Building the Kantorovich potential of four electrons on 9 sites of a triangular lattice

A finite lattice model has four electrons, at most two per site. Along two unit vectors at 60°, the sites are A (2,0), B (3,0), C (4,0), D (1,1), E (2,1), F (3,1), G (2,2), H (0,3), J (1,3):

   A B C
  D E F
     G
  H J

The gate-screened pair energy 120(1/r − 1/√(r² + 36)) is rounded to w = 100, 50, 41, 27, 22, 16 at squared distances r² = 1, 3, 4, 7, 9, 13. A pair on one site has w = 150. The mean occupations are ρ = A 0.9, B 0.6, C 0.4, D 0.7, E 0.45, F 0.3, G 0.25, H 0.25, J 0.15. A plan is a mixture of configurations (lists of occupied sites) with these means, and V is the least mean repulsion of any plan. No quantum state with these occupations has less.

The pair energies are
    A   B   C   D   E   F   G   H   J
A 150 100  41 100 100  50  41  27  27
B     150 100  50 100 100  50  22  27
C         150  27  50 100  41  16  22
D             150 100  41  50  50  41
E                 150 100 100  41  50
F                     150 100  27  41
G                         150  50 100
H                             150 100
J                                 150

Given any potential u on the sites, call a configuration's repulsion minus its sum of u its net energy. If c is the lowest of the 414 net energies, averaging gives V ≥ c + Σ u_i ρ_i. Start from u = 0. The lowest configuration is ACGH, so V ≥ c = 41 + 41 + 27 + 41 + 16 + 50 = 216.

If every lowest configuration has at most k electrons in a set S, but ρ(S) > k, raising u on S by δ gains δ(ρ(S) − k), until a fuller configuration ties. Each step scans many sets for an S with a large gain. It lists the configurations that are lowest, then one that ties with them soonest and its present net energy. A site written twice counts double, and is raised by 2δ.
1. S = ABDEF has ρ = 2.95 but gets 1 from ACGH. BDFH has 3 there, at 290, so δ = 74/2 = 37. Now u = (37, 37, 0, 37, 37, 37, 0, 0, 0), c = 179, V ≥ 288.15.
2. S = ABDE has ρ = 2.65 but gets at most 2 from ACGH, BDFH. BBDH has 3 there, at 344 − 37 − 37 − 37 = 233, so δ = 54. Now u = (91, 91, 0, 91, 91, 37, 0, 0, 0), c = 71, V ≥ 323.25.
3. S = ABCDEFG has ρ = 3.6 but gets 3 from BBDH, BDFH. ABDG has 4 there, at 391 − 91 − 91 − 91 = 118, so δ = 47. Now u = (138, 138, 47, 138, 138, 84, 47, 0, 0), c = −70, V ≥ 351.45.
4. S = E has ρ = 0.45 but gets none from ABDG, ACDG, BBDH, BDFH. BDEH has 1 there, at 363 − 138 − 138 − 138 = −51, so δ = 19. Now u = (138, 138, 47, 138, 157, 84, 47, 0, 0), c = −70, V ≥ 360.
5. S = ABEF has ρ = 2.25 but gets at most 2 from ABDG, ACDG, BBDH, BDEH, BDFH. ABDF has 3 there, at 441 − 138 − 138 − 138 − 84 = −57, so δ = 13. Now u = (151, 151, 47, 138, 170, 97, 47, 0, 0), c = −96, V ≥ 363.25.
6. S = CEFGJ has ρ = 1.55 but gets at most 1 from ABDF, ABDG, BBDH, BDEH, BDFH. ACEH has 2 there, at 275 − 151 − 47 − 170 = −93, so δ = 3. Now u = (151, 151, 50, 138, 173, 100, 50, 0, 3), c = −99, V ≥ 364.9.
7. S = ACDEFGJ has ρ = 3.15 but gets at most 3 from ABDF, ABDG, ACEH, BDEH, BDFH. ACDE has 4 there, at 418 − 151 − 50 − 138 − 173 = −94, so δ = 5. Now u = (156, 151, 55, 143, 178, 105, 55, 0, 8), c = −114, V ≥ 365.65.
8. S = ABCEFGJ has ρ = 3.05 but gets 3 from ABDF, ABDG, ACDE, ACEH. ACEJ has 4 there, at 290 − 156 − 55 − 178 − 8 = −107, so δ = 7. Now u = (163, 158, 62, 143, 185, 112, 62, 0, 15), c = −135, V ≥ 366.
9. S = DEFGHJ has ρ = 2.1 but gets 2 from ABDF, ABDG, ACDE, ACEH, ACEJ. ADFJ has 3 there, at 300 − 163 − 143 − 112 − 15 = −133, so δ = 2. Now u = (163, 158, 62, 145, 187, 114, 64, 2, 17), c = −139, V ≥ 366.2.
10. S = BCCDFGHJ has ρ = 3.05 but gets 3 from ABDF, ABDG, ACDE, ACEH, ACEJ, ADFJ, BDEJ. ACDG has 4 there, at 300 − 163 − 62 − 145 − 64 = −134, so δ = 5. Now u = (163, 163, 72, 150, 187, 119, 69, 7, 22), c = −154, V ≥ 366.45.

The lowest configurations can now be mixed into ρ, and such a plan attains the bound:
probability | configuration | repulsion | sum of u
0.25 | ABDF | 100 + 100 + 50 + 50 + 100 + 41 = 441 | 595
0.25 | ABDG | 100 + 100 + 41 + 50 + 50 + 50 = 391 | 545
0.25 | ACEH | 41 + 100 + 27 + 50 + 16 + 41 = 275 | 429
0.1 | ACDE | 41 + 100 + 100 + 27 + 50 + 100 = 418 | 572
0.05 | ACEJ | 41 + 100 + 27 + 50 + 22 + 50 = 290 | 444
0.05 | BDEJ | 50 + 100 + 27 + 100 + 41 + 50 = 368 | 522
0.05 | BDFJ | 50 + 100 + 27 + 41 + 41 + 41 = 300 | 454
Hence V = 0.25·441 + 0.25·391 + 0.25·275 + 0.1·418 + 0.05·290 + 0.05·368 + 0.05·300 = 366.45, which is 263.21 below the mean field, ½Σ_ij w_ij ρ_i ρ_j ≈ 629.66. Relative to that 263.21, the gap was 57% initially, 16% after step 2, 1.2% after step 5, 0.17% after step 8 and 0.095% after step 9.

An error in the potential leaves the bound valid, at this price:
change | a lowest configuration | change in c | change in Σ u_i ρ_i | loss
u_A + 5 | ABDF | −5 | 4.5 | 0.5
u_A − 5 | BDEJ | 0 | −4.5 | 4.5
u_B + 5 | BBDJ | −9 | 3 | 6
u_B − 5 | ACDE | 0 | −3 | 3
u_C + 5 | ACDE | −5 | 2 | 3
u_C − 5 | ABDF | 0 | −2 | 2
u_G + 5 | ABDG | −5 | 1.25 | 3.75
u_G − 5 | ABDF | 0 | −1.25 | 1.25